A local energy with a node for a quadratic-plus-sextic potential on the line

(a) A particle on the line has H = −d²/dx² + V with V = x⁶/4 − x²/4 (ħ²/2m = 1). E₀ < E₁ < … are its levels among even states. Bound the excited level E₁.
(b) As in (a), with V = x⁶/4 − x²/2.
(c) As in (a), with V = x⁶/4 − 4x².

Bounds are rounded outwards (lower ones down, upper ones up). Gaps and percentages come from the rounded numbers as printed.

(a) By symmetry all formulas are written for x > 0.

Let ξ = P exp(−∫W dx) have one node in x > 0. States that vanish at ξ's node form a subspace of codimension one, on which Barta's argument works on each side, so E₁ ≥ inf U with U = Hξ/ξ = V + W′ − W² + (2WP′ − P″)/P. W is chosen to cancel the pole, and primes mean d/dx.

Take P = x² − 1/3 and W = 3x/2. Then
  2WP′ − P″ = 6x² − 2 = 6(x² − 1/3)
  V + W′ − W² = x⁶/4 − 5x²/2 + 3/2
  U = x⁶/4 − 5x²/2 + 15/2
  U − 22/5 = x⁶/4 − 5x²/2 + 31/10 = (1/4)x²(x² − 2)² + (x² − 7/4)² + 3/80 ≥ 0
so E₁ ≥ 22/5 = 4.4.

Upper bound. The eigenvalues of H on any two-dimensional subspace, its Ritz values, lie above E₀ and E₁ in turn. Take φ = e^(−7x²/8) and the orthogonal χ = (x² − 2/7)φ. Matrix elements are taken as (g, Hh) = ∫(g′h′ + Vgh). Averaging over the normalized φ², ⟨xⁿ⁺²⟩/⟨xⁿ⟩ = 2(n + 1)/7, so ⟨x²⟩ = 2/7, ⟨x⁴⟩ = 12/49, ⟨x⁶⟩ = 120/343, ⟨x⁸⟩ = 240/343 and ⟨x¹⁰⟩ = 4320/2401. Then
  (φ, Hφ) = ⟨x⁶/4 + 45x²/16⟩ = 30/343 + 45/56 = 2445/2744
  (φ, Hχ) = ⟨x⁸/4 − x⁶/14 + 45x⁴/16 − 241x²/56⟩ = 60/343 − 60/2401 + 135/196 − 241/196 = −1877/4802
  (χ, Hχ) = ⟨x¹⁰/4 − x⁸/7 + 2221x⁶/784 − 241x⁴/28 + 1221x²/196⟩ = 1080/2401 − 240/2401 + 33315/33614 − 723/343 + 1221/686 = 17025/16807
  ‖χ‖² = ⟨x⁴ − 4x²/7 + 4/49⟩ = 12/49 − 8/49 + 4/49 = 8/49
The Ritz values solve (E − 2445/2744)(E − 17025/2744) = 3523129/3764768, so E₀ ≤ 9735/2744 − √((3645/1372)² + 3523129/3764768) < 0.73 and E₁ ≤ 9735/2744 + √((3645/1372)² + 3523129/3764768) < 6.38.

So 4.40 ≤ E₁ ≤ 6.38, a gap of 37% of the spacing E₁ − E₀ (5.40). Numerically (uncertified) E₁ ≈ 6.094. On the same scale the lower bound misses it by 31%, and the upper by 5.3%.

(b) Take P = x² − 1/3 and W = 3x/2. Then
  2WP′ − P″ = 6x² − 2 = 6(x² − 1/3)
  V + W′ − W² = x⁶/4 − 11x²/4 + 3/2
  U = x⁶/4 − 11x²/4 + 15/2
  U − 31/8 = x⁶/4 − 11x²/4 + 29/8 = (x² − 2)²(x²/4 + 7/8) + (1/8)(x² − 1)² ≥ 0
so E₁ ≥ 31/8 > 3.87.

Upper bound. Take φ = e^(−5x²/6) and the orthogonal χ = (x² − 3/10)φ. Averaging over the normalized φ², ⟨xⁿ⁺²⟩/⟨xⁿ⟩ = 3(n + 1)/10, so ⟨x²⟩ = 3/10, ⟨x⁴⟩ = 27/100, ⟨x⁶⟩ = 81/200, ⟨x⁸⟩ = 1701/2000 and ⟨x¹⁰⟩ = 45927/20000. Then
  (φ, Hφ) = ⟨x⁶/4 + 41x²/18⟩ = 81/800 + 41/60 = 1883/2400
  (φ, Hχ) = ⟨x⁸/4 − 3x⁶/40 + 41x⁴/18 − 241x²/60⟩ = 1701/8000 − 243/8000 + 123/200 − 241/200 = −1631/4000
  (χ, Hχ) = ⟨x¹⁰/4 − 3x⁸/20 + 8281x⁶/3600 − 241x⁴/30 + 1241x²/200⟩ = 45927/80000 − 5103/40000 + 74529/80000 − 2169/1000 + 3723/2000 = 1713/1600
  ‖χ‖² = ⟨x⁴ − 3x²/5 + 9/100⟩ = 27/100 − 9/50 + 9/100 = 9/50
The Ritz values solve (E − 1883/2400)(E − 571/96) = 2660161/2880000, so E₀ ≤ 2693/800 − √((1549/600)² + 2660161/2880000) < 0.62 and E₁ ≤ 2693/800 + √((1549/600)² + 2660161/2880000) < 6.13.

So 3.87 ≤ E₁ ≤ 6.13, a gap of 44% of the spacing E₁ − E₀ (5.19). Numerically (uncertified) E₁ ≈ 5.769. On the same scale the lower bound misses it by 37%, and the upper by 7.0%.

(c) Take P = x² − 5/4 and W = x³/2 − 9x/40. Then
  2WP′ − P″ = 2x⁴ − 9x²/10 − 2 = (2x² + 8/5)(x² − 5/4)
  V + W′ − W² = 9x⁴/40 − 4081x²/1600 − 9/40
  U = 9x⁴/40 − 881x²/1600 + 11/8
  U − 131/128 = 9x⁴/40 − 881x²/1600 + 45/128 = (9/40)(x² − 5/4)² + 19x²/1600 ≥ 0
so E₁ ≥ 131/128 > 1.02.

Upper bound. Take φ = e^(−3x²/4) and the orthogonal χ = (x² − 1/3)φ. Averaging over the normalized φ², ⟨xⁿ⁺²⟩/⟨xⁿ⟩ = (n + 1)/3, so ⟨x²⟩ = 1/3, ⟨x⁴⟩ = 1/3, ⟨x⁶⟩ = 5/9, ⟨x⁸⟩ = 35/27 and ⟨x¹⁰⟩ = 35/9. Then
  (φ, Hφ) = ⟨x⁶/4 − 7x²/4⟩ = 5/36 − 7/12 = −4/9
  (φ, Hχ) = ⟨x⁸/4 − x⁶/12 − 7x⁴/4 − 29x²/12⟩ = 35/108 − 5/108 − 7/12 − 29/36 = −10/9
  (χ, Hχ) = ⟨x¹⁰/4 − x⁸/6 − 31x⁶/18 − 29x⁴/6 + 209x²/36⟩ = 35/36 − 35/162 − 155/162 − 29/18 + 209/108 = 10/81
  ‖χ‖² = ⟨x⁴ − 2x²/3 + 1/9⟩ = 1/3 − 2/9 + 1/9 = 2/9
The Ritz values solve (E + 4/9)(E − 5/9) = 50/9, so E₀ ≤ 1/18 − √((1/2)² + 50/9) = 1/18 − √209/6 < −2.35 and E₁ ≤ 1/18 + √((1/2)² + 50/9) = 1/18 + √209/6 < 2.47.

So 1.02 ≤ E₁ ≤ 2.47, a gap of 34% of the spacing E₁ − E₀ (4.23). Numerically (uncertified) E₁ ≈ 1.475. On the same scale the lower bound misses it by 11%, and the upper by 24%.